H at 8 bohr from a hard wall, in a magnetic field of 0.15, m = −1: a lower bound from the local energy, built term by term

An electron moves at distance r from a nucleus of charge 1 fixed at the origin. A magnetic field of strength 0.15 is parallel to z. In the symmetric gauge, and with spin left out, it adds 0.15²/8 times the squared distance from the axis, and 0.15/2 times the angular momentum about it. A hard wall confines it to z ≥ −8. E is the lowest level with angular momentum −1 about the z axis. In atomic units
  H = −∇²/2 + V, with V = −1/r + 9(r² − z²)/3200 − 3/40.
A large variational calculation gives E ≈ −0.152301 (computed). The task is to prove a lower bound without a basis set.

The configurations are |z| ≤ r with z ≥ −8. The lowest state is unique and has no nodes beyond those that its symmetry forces, so it is χ times a function of r and z, where χ = x − iy. As ∇²χ = 0, ∇²(χf) = χΔf, where Δf = ∇²f + 2∇χ·∇f/χ. Then
  |∇r|² = 1, |∇z|² = 1, ∇r·∇z = z/r, Δr = 4/r, Δz = 0.

The local energy of φ = χ exp(−S) is
  W = Hφ/φ = V + ΔS/2 − |∇S|²/2.
For any state ψ of this form, integration by parts gives ⟨ψ|H − W|ψ⟩ = ∫|∇ψ − ψ∇φ/φ|²/2 ≥ 0, so E ≥ inf W (Barta's inequality). Here S must be finite inside the region. It may have cusps, but no kink across a surface, which would add a delta function to W. W is concave in the coefficients of S, so optimizing them is a convex problem with one constraint for each configuration, and only a few constraints are active. Adding a multiple of f to S changes W at the rate Δf/2 − ∇S·∇f. It can raise the best bound by at most its coefficient times the sum of these rates, weighted by the active constraints' Lagrange multipliers. Limits are for ε → 0⁺. Where W diverges, the constraint is that its leading coefficient is not negative, and the rates are those of that coefficient. The rates use the printed coefficients. Multipliers and optimized values are only computed. The multipliers add up to 1, apart from those where W diverges, and negligible ones are left out. “Proved” means that W ≥ the bound, with its denominators cleared, was verified rigorously for all configurations by Bernstein subdivision. Proved bounds are rounded down, and the gaps and their percentages come from the bounds and E as printed.

Start with S = αr + βz + γ ln(8 + z), for which
  W = (2α − 1)/r + 9(r² − z²)/3200 − α²/2 − 3/40 − γ/(2(8 + z)²) − (β + γ/(8 + z))²/2 − αz(β + γ/(8 + z))/r.
With γ = 0, β = 0 and α = 0.5, E ≥ −0.2 is proved, which leaves a gap of 0.048 to the computed E.
At the optimum, the active constraints are:
  (1) r = 5, z = 5 (along +z): multiplier 0.5
  (2) r = 3, z = −3 (along −z): multiplier 0.37
  (3) r = 5, z = −5 (along −z): multiplier 0.13
  (4) r = 8, z = ε − 8 (at the wall, along −z): ε²W → −γ²/2 − γ/2, multiplier 0.046
Constraint (1) lies on r = z, where
  W = (2α − 1)/z − 3/40 − γ/(2(8 + z)²) − (α + β + γ/(8 + z))²/2.

Each new term comes from a scan of simple ones, with constants sized from the variational wave function. Every candidate in turn is added, with all the coefficients roughly optimized, and one is picked by how much of the gap it closes, with a penalty for a long Δf. The other candidates shown are sampled afterwards, favouring those that gain, but leaving out any that beat it or nearly tie. Pairs of the candidates shown are tried too, though some may be skipped. A pair is kept only if it looks clearly better than those tried that include the term picked and have no tiny coefficient. The search also tries dropping a term that it added earlier, or changing any constant in it. These tries are reported only when they are adopted.

Round 1. About 55 candidates are tried for a term δf, including these:
  f = (r² − z²)/(50 + r²), Δf = 8/(50 + r²) − 18r²/(50 + r²)² + 18z²/(50 + r²)² + 8r⁴/(50 + r²)³ − 8r²z²/(50 + r²)³.
  f = z/(20 + r²), Δf = 8r²z/(20 + r²)³ − 14z/(20 + r²)².
  f = r(r² − z²)/(5 + r), Δf = 16r/(5 + r) − 8z²/(r(5 + r)) − 10r²/(5 + r)² + 10z²/(5 + r)² + 2r³/(5 + r)³ − 2rz²/(5 + r)³.
  f = 1/(5 + r + z), Δf = −20/(r(5 + r + z)³).
  f = z³/r², Δf = 6z/r² − 14z³/r⁴.
  f = r(r² − z²)/(10 + r), Δf = 16r/(10 + r) − 8z²/(r(10 + r)) − 10r²/(10 + r)² + 10z²/(10 + r)² + 2r³/(10 + r)³ − 2rz²/(10 + r)³.
The rates are left out, because not all their weighted sums are reliable.
With all the coefficients optimized again:
  f | best δ | bound
  (r² − z²)/(50 + r²) | 1.0 | −0.180
  z/(20 + r²) | no gain (meaning under about 1% of what is left to gain)
  r(r² − z²)/(5 + r) | 0.026 | −0.157
  1/(5 + r + z) | −6.1 | −0.189
  z³/r² | no gain
  r(r² − z²)/(10 + r) | 0.035 | −0.162
Keep r(r² − z²)/(5 + r), so that S = αr + βz + γ ln(8 + z) + δr(r² − z²)/(5 + r).
With δ = 0.026, γ = 0, β = 0 and α = 0.528, E ≥ −0.1574 is proved, which leaves a gap of 0.0051.
At the optimum, the active constraints are:
  (1) r = 5.22, z = 0 (at 90° to +z): multiplier 0.44
  (2) r = 2.6, z = 2.6 (along +z): multiplier 0.28
  (3) r = 2.6, z = −2.6 (along −z): multiplier 0.28
  (4) r = 8, z = ε − 8 (at the wall, along −z): ε²W → −γ²/2 − γ/2, multiplier 0.008
Constraint (1) lies on z = 0, where
  W = (2α − 1)/r − γ/128 − 3/40 − (β + γ/8)²/2 + 9r²/3200 + 8δr/(5 + r) − 5δr²/(5 + r)² + δr³/(5 + r)³ − (α + 3δr²/(5 + r) − δr³/(5 + r)²)²/2.

Round 2. About 50 candidates are tried for a term ηf, including these:
  f = ln(5 + r), Δf = 4/(r(5 + r)) − 1/(5 + r)².
  f = ln(5 + r² − z²), Δf = 8/(5 + r² − z²) − 4r²/(5 + r² − z²)² + 4z²/(5 + r² − z²)².
  f = (r² − z²)/(5 + r²), Δf = 8/(5 + r²) − 18r²/(5 + r²)² + 18z²/(5 + r²)² + 8r⁴/(5 + r²)³ − 8r²z²/(5 + r²)³.
  f = ln(50 + r² − z²), Δf = 8/(50 + r² − z²) − 4r²/(50 + r² − z²)² + 4z²/(50 + r² − z²)².
With all the coefficients optimized again:
  f | rates at (1), (2), (3), (4) | weighted sum | best η | bound
  ln(5 + r) | −0.036, 0.023, 0.023, 0 | −0.0030 | −0.44 | −0.1563
  ln(5 + r² − z²) | −0.16, 0.8, 0.8, 0 | 0.38 | 0.021 | −0.1541
  (r² − z²)/(5 + r²) | −0.058, 0.34, 0.34, 0 | 0.16 | 0.024 | −0.1543
  ln(50 + r² − z²) | −0.052, 0.08, 0.08, 0 | 0.022 | 0.17 | −0.1556
Keep ln(5 + r² − z²), so that S = αr + βz + γ ln(8 + z) + δr(r² − z²)/(5 + r) + η ln(5 + r² − z²).
With η = 0.02, δ = 0.0266, γ = −0.21, β = 0.025 and α = 0.509, E ≥ −0.15422 is proved, which leaves a gap of 0.0019.
At the optimum, the active constraints are:
  (1) r = 4.15, z = 0.97 (at 76° to +z): multiplier 0.8
  (2) r = 1.15, z = −1.15 (along −z): multiplier 0.1
  (3) r = 2.94, z = −1.96 (at 132° to +z): multiplier 0.06
  (4) r = 6.6, z = −6 (at 155° to +z): multiplier 0.04
Constraint (2) lies on r = −z, where
  W = (1 − 2α)/z + 4η/5 − 3/40 − 4δz/(5 − z) − γ/(2(8 + z)²) − (α − β − γ/(8 + z))²/2.

Round 3. About 50 candidates are tried for a term ζf, including these:
  f = (r² − z²)/(50 + r²).
  f = 1/(28 + z), Δf = 2/(28 + z)³.
  f = (r² − z²)/(1 + r)², Δf = 2(4r + 8z² − r³ + 5rz²)/(r(1 + r)⁴).
  f = rz, Δf = 6z/r. It makes ε²W → −2ζ² at r = 1/ε, z = 1/ε, so ζ = 0.
  f = ln(50 + r² − z²).
  f = z³/(10 + r)², Δf = 6z/(10 + r)² − 20z³/(r(10 + r)³) + 6z³/(10 + r)⁴.
With all the coefficients optimized again:
  f | rates at (1), (2), (3), (4) | weighted sum | best ζ | bound
  (r² − z²)/(50 + r²) | −0.025, 0.078, 0.028, 0.026 | −0.0095 | −0.076 | −0.15381
  1/(28 + z) | 0.00019, −0.00066, −0.00047, −0.0010 | 0.000018 | 48 | −0.15394
  (r² − z²)/(1 + r)² | −0.048, 0.87, 0.068, 0.048 | 0.055 | 0.010 | −0.15391
  ln(50 + r² − z²) | −0.023, 0.08, 0.035, 0.036 | −0.0069 | −0.079 | −0.15390
  z³/(10 + r)² | 0.012, −0.0032, −0.0035, 0.15 | 0.015 | 0.039 | −0.15376
Keep z³/(10 + r)², so that S = αr + βz + γ ln(8 + z) + δr(r² − z²)/(5 + r) + η ln(5 + r² − z²) + ζz³/(10 + r)².
With ζ = 0.04, η = 0.024, δ = 0.0271, γ = −0.3, β = 0.0367 and α = 0.5062, E ≥ −0.1538 is proved, which leaves a gap of 0.0015.
At the optimum, the active constraints are:
  (1) r = 4.6, z = −0.36 (at 94° to +z): multiplier 0.45
  (2) r = 3.74, z = 2.41 (at 50° to +z): multiplier 0.32
  (3) r = 3.45, z = −1.79 (at 121° to +z): multiplier 0.12
  (4) r = 0.93, z = −0.93 (along −z): multiplier 0.08
  (5) r = 6.8, z = −6.1 (at 154° to +z): multiplier 0.03

Round 4. About 45 candidates are tried for a term κf, including these:
  f = z², Δf = 2. It makes ε²W → −2κ² at r = 1/ε, z = 1/ε, so κ = 0.
  f = r²/(5 + r), Δf = 10/(5 + r) − 8r/(5 + r)² + 2r²/(5 + r)³.
  f = (r² − z²)/(5 + r²).
  f = ln(1 + r), Δf = 4/(r(1 + r)) − 1/(1 + r)².
With all the coefficients optimized again:
  f | rates at (1), (2), (3), (4), (5) | weighted sum | best κ | bound
  r²/(5 + r) | −0.14, 0.0027, 0.033, 0.59, −0.28 | −0.019 | −0.018 | −0.15356
  (r² − z²)/(5 + r²) | −0.069, 0.030, −0.0095, 0.68, 0.051 | 0.033 | 0.015 | −0.15341
  ln(1 + r) | −0.057, −0.033, −0.028, 0.72, −0.055 | 0.016 | 0.021 | −0.15353
Keep (r² − z²)/(5 + r²), so that S = αr + βz + γ ln(8 + z) + δr(r² − z²)/(5 + r) + η ln(5 + r² − z²) + ζz³/(10 + r)² + κ(r² − z²)/(5 + r²).
With κ = 0.015, ζ = 0.06, η = 0.017, δ = 0.0279, γ = −0.365, β = 0.0458 and α = 0.5033, E ≥ −0.15346 is proved, which leaves a gap of 0.0012.

So far, S = 0.5033r + 0.0458z − 0.365 ln(8 + z) + 0.0279r(r² − z²)/(5 + r) + 0.017 ln(5 + r² − z²) + 0.06z³/(10 + r)² + 0.015(r² − z²)/(5 + r²)
gives E ≥ −0.15346. The gap is 2.4% of the first one. Optimized, all the terms give −0.15341, and leaving out one that was added earlier would give:
  without r(r² − z²)/(5 + r): −0.174
  without ln(5 + r² − z²): −0.15398
  without z³/(10 + r)²: −0.15397

The search went further. Those steps are left out, as each gained little or was not proved, but they did lead to a better bound. The best one proved is E ≥ −0.15331, which leaves a gap of 0.0010, and comes from
  S = 0.5003r + 0.0202z − 0.165 ln(8 + z) + 0.02865r(r² − z²)/(5 + r) + 0.014 ln(5 + r² − z²) + 0.02z³/(10 + r)² + 0.032(r² − z²)/(5 + r²) + 0.04z²/(10 + r).